Two-sided bounds on the π ionization energies of 2-methylfuran

2-Methylfuran, C₅H₆O, has the SMILES Cc1ccco1, whose order numbers its heavy atoms. Its heavy atoms are held planar, with these (x, y, z) in Å and their images under x → −x: C1 (0, −0.20, 1.91), C2 (0, −0.05, 0.43), C3 (0, 1.03, −0.42), C4 (0, 0.50, −1.75), C5 (0, −0.85, −1.63), O6 (0, −1.21, −0.31), H on C1 (0.88, −0.74, 2.26), H on C1 (0, 0.79, 2.38). The other hydrogens lie on the outer bisectors, with C–H = 1.09 Å. π means odd in x. Ĥ is the Coulomb Hamiltonian of 8 π electrons (36 more are frozen) in 7 orbitals: π₁² π₂² π₃² π₄² of Hartree–Fock (RHF) in cc-pVDZ, and the 3 virtual π combinations closest to the STO-3G space. Its rounded integrals define a finite-basis problem, not the continuum one. Energies are in eV, with totals counted from E(RHF) = −267.685 Eh. The Fock levels are π₁ −17.25 (48% on O6), π₂ −15.25 (42% on C1), π₃ −10.58 (36% on C4), π₄ −8.23, π₅ 6.87 (33% on C2), π₆ 9.80 (37% on C4) and π₇ 17.85. Percentages are uncertified weights of orbitals on atoms and, below, of vectors in excitations i → a of the RHF determinant (only the largest are listed).

ψ is the lowest of 490 ¹A′ states (in Cs). Bound the vertical ionization energies I₁ ≤ I₂ ≤ …, counted within each symmetry, to ²A″ states of C₅H₆O⁺ in the same orbitals, with trial spaces of up to n + 1 holes and n particles (1h, 2h1p, …) and sharp floors under higher levels. Bounds are rounded outwards. Widths are taken from the printed bounds; other table entries, intermediate steps and diagnostics use unrounded values.

As exceptions, the intervals for I + ε and comparisons between bounds come from the printed numbers. In the tables, the Ritz value θ₁ is an upper bound, and so is rounded up.

A converged Temple bound fixes ψ's energy at −1.5573. Counted from there, Ritz values θ_j are upper bounds on I_j. Let W be the Gram matrix of their residuals, with W₁₁ = σ₁². Let β_m be level m + 1, rounded down after an untimed diagonalization and proved by a Cholesky factorization, so that I_(m+1) ≥ β_m. If θ_m < β_m, the eigenvalues of the m×m matrix θ_j δ_jk − W_jk/√((β_m − θ_j)(β_m − θ_k)) are lower bounds on I₁ to I_m (Lehmann; Temple for m = 1).

²A″ has 784 states, beginning with 93% π₄ hole, 90% π₃ hole, 38% π₄² → π₅ and 58% π₂ hole, and β₁ = 10.26, β₂ = 14.06 and β₃ = 15.22. The bare π₄ hole has θ = 8.233 + 1.557, and 21% of its variance is from 2h1p terms; its largest part is 18% π₂² π₄ → π₇². At 3h2p, θ₁ = 8.520, θ₂ = 10.332, W₁₁ = 2.021, W₂₂ = 3.250 and |W₁₂| = 0.1177. Temple gives I₁ ≥ 8.520 − 2.021/(10.26 − 8.520) ≈ 7.35. For m = 2 the diagonal is 8.520 − 2.021/5.540 = 8.16 and 10.332 − 3.250/3.728 = 9.46, and the coupling 0.1177/√(5.540×3.728) = 0.0259, so I₁ ≥ 8.15 and I₂ ≥ 9.46.
space | size | ms | θ₁ | σ₁ | I₁ ≥ (m = 1) | I₁ ≥ (m = 2) | I₁ ≥ (m = 3) | I₂ without β₁
1h | 4 | 1 | 9.80 | 5.70 | −59.49 | −9.42 | – | [2.17, 12.15]
2h1p | 52 | 1 | 9.34 | 5.08 | −18.48 | 0.12 | −753 | [3.88, 11.39]
3h2p | 244 | 3 | 8.52 | 1.42 | 7.35 | 8.15 | 5.14 | [9.46, 10.34]
4h3p | 540 | 15 | 8.49 | 0.863 | 8.06 | 8.35 | 8.37 | [9.99, 10.29]
5h4p | 732 | 27 | 8.4762 | 0.148 | 8.4639 | 8.4722 | 8.4729 | [10.2536, 10.2615]
6h5p | 780 | 34 | 8.4760 | 0.0482 | 8.4746 | 8.4755 | 8.4755 | [10.2593, 10.2611]
At 5h4p, m = 3 is 3.7 times as tight as Temple. At 3h2p, m = 3 is 2.9 times looser than Temple.

The best bounds, including those from β, compare with Koopmans' theorem (ε is the Fock level, as rounded) as follows, for the distinct tabulated levels enclosed to within 2 eV:
state | largest part | I | width/I | Koopmans' −ε | I + ε
1 ²A″ | 93% π₄ hole | [8.4755, 8.4760] | 0.0059% | 8.23 | [0.2455, 0.2460]
2 ²A″ | 90% π₃ hole | [10.26, 10.2611] | 0.011% | 10.58 | [−0.3200, −0.3189]